A lower bound from overlapping impurity models for a 12-site piece of the triangular lattice in the Hubbard model

The sites, with one orbital each, lie on a triangular grid:

 1   2           3
   4   5   6   7   8
         9  10
          11  12

The 19 nearest-neighbour bonds are 1–2, 4–5–6–7–8, 9–10–11–12, 1–4, 2–4, 2–5, 3–7, 3–8, 5–9, 6–9, 6–10, 7–10, 9–11 and 10–12. The Hamiltonian is H = −t Σ hᵢⱼ + U Σ nᵢ↑nᵢ↓, where hᵢⱼ = Σσ (c†ᵢσ cⱼσ + h.c.) hops along a bond. Here t = −1 and U = 1, so energies are in units of |t|.

We bound E₀, the lowest energy of this finite lattice model with 12 electrons, by writing H as small impurity models plus free electrons.

Bounds are rounded outwards (lower ones down, upper ones up). Gaps and their percentages come from the printed numbers.

The one-electron levels are −2.102, −1.899, −1.524, −1.140, −1 (twice), −0.429, 0, 1.031, 1.927, 2.535 and 3.601, so 12 free electrons close a shell below a gap of 0.571. The best determinant found gives −14.186 and a Lanczos vector of spin 0 over 853,776 determinants gives E₀ ≤ −14.366. The difference, 0.180, serves as the correlation energy.

Let P be the spin-summed density matrix of free electrons at a temperature τ. For τ = 0.1, the best of seven tried for single sites, the chemical potential is −0.67 and the occupations, each rounded from its full value, are over 1.99 (×3), 1.98, 1.93 (×2), 0.16 and under 0.01 (×5). In P, site i is tied to just one other orbital, its bath fᵢ ∝ Σ Pᵢⱼcⱼ over j ≠ i. Since n↑n↓ = 0.5(n − 1)² + 0.5(n − 1), we take from H, for each site, the two-orbital piece 0.5(nᵢ − 1)² − vΣσ(c†ᵢσfᵢσ + h.c.) + a(nᵢ − 1) + b(Σσ f†ᵢσfᵢσ − 1), with fᵢ normalized. What remains has no interaction, and the lowest energies of all the parts add up to a lower bound, although the fᵢ overlap. A piece's lowest energy is taken over all electron numbers. Below, fᵢ is row i of 100P, rounded and without its smallest entries, for the first of the equivalent sites; v, a and b are tuned; and the slack is the piece's mean in the symmetry-averaged trial state less its bound.

sites | fᵢ ∝ | v | a | b | energy ≥ | slack
1 | −46c₂ − 46c₄ + 45c₅ + 32c₁₂ − 20c₁₀ − 13c₇ − 12c₁₁ + 9c₆ + 8c₃ + 8c₈ − 4c₉ | 0.19 | 0.33 | 0.09 | −0.2241 | 0.032
2, 4 | −62c₄ − 46c₁ − 43c₅ − 16c₁₂ + 11c₉ + 6c₁₀ + 4c₆ + 4c₁₁ − 3c₃ − 3c₈ | 0.4 | 0.15 | 0.45 | −0.6174 | 0.028
3, 8 | −82c₈ − 39c₇ + 20c₆ + 15c₁₀ − 14c₁₁ + 8c₁ − 5c₅ − 5c₉ + 5c₁₂ − 3c₂ − 3c₄ | 0.31 | 0.14 | 0.28 | −0.4253 | 0.019
5 | 45c₁ − 43c₂ − 43c₄ − 37c₆ − 36c₉ + 20c₁₀ + 15c₇ + 9c₁₁ − 6c₁₂ − 5c₃ − 5c₈ | 0.46 | −0.22 | −0.53 | −0.7379 | 0.027
6 | −54c₇ − 49c₁₀ − 37c₅ + 33c₁₁ − 30c₉ + 20c₃ + 20c₈ + 19c₁₂ + 9c₁ + 4c₂ + 4c₄ | 0.34 | −0.11 | −0.03 | −0.4767 | 0.030
7 | −54c₆ − 48c₁₀ − 39c₃ − 39c₈ + 29c₁₁ + 22c₉ + 15c₅ − 13c₁ − 3c₁₂ | 0.4 | 0.37 | 0.37 | −0.5917 | 0.027
9 | −63c₁₁ + 41c₁₂ − 36c₅ − 30c₆ + 22c₇ − 18c₁₀ + 11c₂ + 11c₄ − 5c₃ − 5c₈ − 4c₁ | 0.26 | −0.04 | −0.26 | −0.3441 | 0.034
10 | −49c₆ − 48c₇ − 48c₁₂ − 34c₁₁ − 20c₁ + 20c₅ − 18c₉ + 15c₃ + 15c₈ + 6c₂ + 6c₄ | 0.39 | 0.01 | 0.13 | −0.5738 | 0.027
11 | −63c₉ − 46c₁₂ − 34c₁₀ + 33c₆ + 29c₇ − 14c₃ − 14c₈ − 12c₁ + 9c₅ + 4c₂ + 4c₄ | 0.23 | −0.06 | −0.06 | −0.2736 | 0.044
12 | −48c₁₀ − 46c₁₁ + 41c₉ + 32c₁ + 19c₆ − 16c₂ − 16c₄ − 6c₅ + 5c₃ + 5c₈ − 3c₇ | 0.13 | 0.16 | −0.04 | −0.1214 | 0.056

The 12 pieces add up to at least −5.4287. H's one-body matrix less theirs has eigenvalues e = −1.556, −0.944, −0.821, −0.819, −0.816, −0.815, −0.814, −0.813, 0.236, 0.802, 1.279 and 2.930, and the remainder is Σ e(n − 1) over those orbitals. With 12 electrons Σ e(n − 1) is at least −9.391, so E₀ ≥ −9.391 − 5.4287 = −14.8197. The 12 pieces' slacks add up to 0.371, which is 82% of the 0.4537 between this and the upper bound. The pieces take so much hopping that the gap at the Fermi level shrinks from 0.571 to almost nothing in the remainder.

With P unrounded, τ sets how far the baths reach. A piece can also be a bond with its baths (orthogonalized to it and each other), any one-body terms and tuned shares of U. Each bound is found and verified in about 0.2 s for sites and 2.0 s for bonds, and gaps are shares of the correlation energy.

τ | neighbours' share of Σ Pᵢⱼ², i ≠ j | E₀ ≥ from 12 sites | gap | E₀ ≥ from 19 bonds | gap
0.1 | 78% | −14.801 | 242% | −14.507 | 78%
0.2 | 83% | −14.853 | 271% | −14.556 | 106%
0.3 | 86% | −14.867 | 278% | −14.569 | 113%
0.5 | 92% | −14.849 | 268% | −14.578 | 118%
0.7 | 95% | −14.863 | 276% | −14.595 | 127%
1 | 97% | −14.893 | 293% | −14.615 | 138%
2 | 99.7% | −14.953 | 326% | −14.645 | 155%

Without baths, the bounds and gaps are −16.737 (1317%) for sites, −16.274 (1060%) for bonds, −15.194 (460%) for triples and −14.833 (259%) for connected sets of four. At best, −14.507 ≤ E₀ ≤ −14.366. At other U, the best of those temperatures give:

U | best determinant | E₀ ≤ | τ | E₀ ≥ from sites | gap | τ | E₀ ≥ from bonds | gap
0.5 | −15.7539 | −15.7982 | 0.1 | −15.9092 | 251% | 0.1 | −15.8382 | 90%
2 | −11.181 | −11.813 | 1 | −12.990 | 186% | 0.1 | −12.375 | 89%
4 | −6.634 | −8.187 | 1 | −10.372 | 141% | 2 | −9.276 | 70%
8 | −3.453 | −4.598 | 2 | −7.287 | 235% | 2 | −5.770 | 102%